A four-state model of the C3–C4 π bond order in cyclooctatetraene, bounded by hand

Cyclooctatetraene, C₈H₈, is the planar ring CH–CH–CH–CH–CH–CH–CH–CH, numbered 1 to 8 in that order. The ring atoms lie on a circle in the yz plane, with z pointing from its centre to the middle of C1–C2 and numbers increasing from +z towards +y, and outside bonds are radial. Its bonds, and their symmetric copies, are C1–C2 = 1.35, C2–C3 = 1.47 and C–H = 1.09 Å. Take the Coulomb Hamiltonian Ĥ of 8 π electrons (48 more are frozen) in 8 orbitals: π₁² π₂² π₃² π₄² of Hartree–Fock (RHF) in cc-pVDZ, and the 4 virtual π combinations closest to the STO-3G space. A is the C3–C4 π bond order, ½(u†v + v†u) summed over spin, for their atomic p_x orbitals u and v, averaged over its D₂h images. Atomic orbitals are the valence STO-3G functions, projected on the active orbitals and Löwdin-orthogonalized.

Keep only the RHF determinant Φ and the normalized parts π₂ π₄ → π₅ π₇ of ĤΦ, π₂ → π₆ of AΦ and π₃ π₄ → π₅ π₆ of ĤΦ. In that order, rounding defines a finite model. With rows separated by semicolons, the energy above Φ's, in 0.01 Eh, is
H = [0, 8, 0, 8; 8, 78, −4, −1; 0, −4, 53, −3; 8, −1, −3, 78],
and A = 0.9263 + 0.01B, with
B = [0, 0, 9, 0; 0, −71, 0, 0; 9, 0, −21, 0; 0, 0, 0, −21].
Enclose ⟨B⟩ in the lowest eigenvector ψ of H, whose eigenvalue is E₀. Bounds are rounded outwards.

The bounds on s² and 2sΔ, and the second proof's energy U, are rounded up before they are used. Widths and the percentage come from the printed numbers.

Without its first row and column, H has Gershgorin discs that start at 78 − 4 − 1 = 73, 53 − 4 − 3 = 46 and 78 − 1 − 3 = 74. By interlacing, its second eigenvalue is at least β = 46. The discs of B give −71 ≤ B ≤ 9. A trial vector with mean energy U and variance σ² is within an angle of ψ whose sine s obeys s² ≤ σ²/(σ² + (β − U)²). If B has mean b and variance Δ² in it, splitting ψ along and across it gives b − 2sΔ − s²(b + 71) ≤ ⟨B⟩ ≤ b + 2sΔ + s²(9 − b).

Φ itself has U = b = 0, σ² = 8² + 8² = 128 and Δ² = 9² = 81. So s² ≤ 128/(128 + 46²) ≈ 0.0571, 2sΔ ≤ 4.31, and ⟨B⟩ lies in [−9, 5].

First-order perturbation theory gives (1, −8/78, 0/53, −8/78), and 20 times that rounds to v = (20, −2, 0, −2). Then v·v = 408, Hv = (−32, 6, 14, 6) and Bv = (0, 142, 180, 42), so U = −664/408 ≈ −1.627451, σ² = 1292/408 − U² ≈ 0.51807, b = −368/408 ≈ −0.902 and Δ² = 54328/408 − b² ≈ 132.3. So s² ≤ 0.51807/(0.51807 + 47.627²) ≈ 0.000229, 2sΔ ≤ 0.349, and ⟨B⟩ lies in [−1.27, −0.55].

Correcting each entry but the first by its residual over H_ii − U gives (20, −2 − 2.7/79.6, −14/54.6, −2 − 2.7/79.6), and 5 times that rounds to v = (100, −10, −1, −10). Then v·v = 10201, Hv = (−160, 34, 17, 33) and Bv = (−9, 710, 921, 210), so U = −16687/10201 ≈ −1.6358200, σ² = 28134/10201 − U² ≈ 0.082058, b = −11021/10201 ≈ −1.080 and Δ² = 1396522/10201 − b² ≈ 135.7. So s² ≤ 0.082058/(0.082058 + 47.636²) ≈ 3.62×10⁻⁵, 2sΔ ≤ 0.141, and ⟨B⟩ lies in [−1.23, −0.93].

A second proof needs no gap. If H + λB − L is positive, its mean in ψ gives λ⟨B⟩ ≥ L − E₀ ≥ L − U, with U = −1.6358 from the last v. Each L is just under the lowest eigenvalue of H + λB, found numerically, at the best of 12 round λ of each sign. For λ = 0.02 and L = −1.6617 that matrix is [1.6617, 8, 0.18, 8; 8, 78.2417, −4, −1; 0.18, −4, 54.2417, −3; 8, −1, −3, 79.2417]. Eliminating from the last row up, exactly but shown rounded, leaves [0.85404, 8.10096, 0.48287; 8.10096, 78.22908, −4.03786; 0.48287, −4.03786, 54.12812], then [0.84974, 8.13698; 8.13698, 77.92786], and finally 0.84974 − 8.13698²/77.92786 ≈ 0.0001. All pivots are positive, so ⟨B⟩ ≥ (−1.6617 + 1.6358)/0.02 = −1.295.

For λ = −0.02 and L = −1.6145 that matrix is [1.6145, 8, −0.18, 8; 8, 81.0345, −4, −1; −0.18, −4, 55.0345, −3; 8, −1, −3, 80.0345]. Eliminating from the last row up, exactly but shown rounded, leaves [0.81484, 8.09996, 0.11987; 8.09996, 81.02201, −4.03748; 0.11987, −4.03748, 54.92205], then [0.81458, 8.10877; 8.10877, 80.7252], and finally 0.81458 − 8.10877²/80.7252 ≈ 7×10⁻⁵. All pivots are positive, so ⟨B⟩ ≤ (−1.6145 + 1.6358)/(−0.02) = −1.065.

The second proof's interval is 1.3 times narrower than the first proof's best. Together they put ⟨B⟩ in [−1.23, −1.065], and this model's ⟨A⟩ in [0.914, 0.91565]. Diagonalization (uncertified) gives E₀ = −1.6371, a second eigenvalue of 52.1 against β = 46, and ⟨B⟩ = −1.179, of whose size the width is 14%. With all ¹Ag states of these orbitals, ⟨A⟩ would be 0.858; the bounds cover neither the truncation nor the rounding.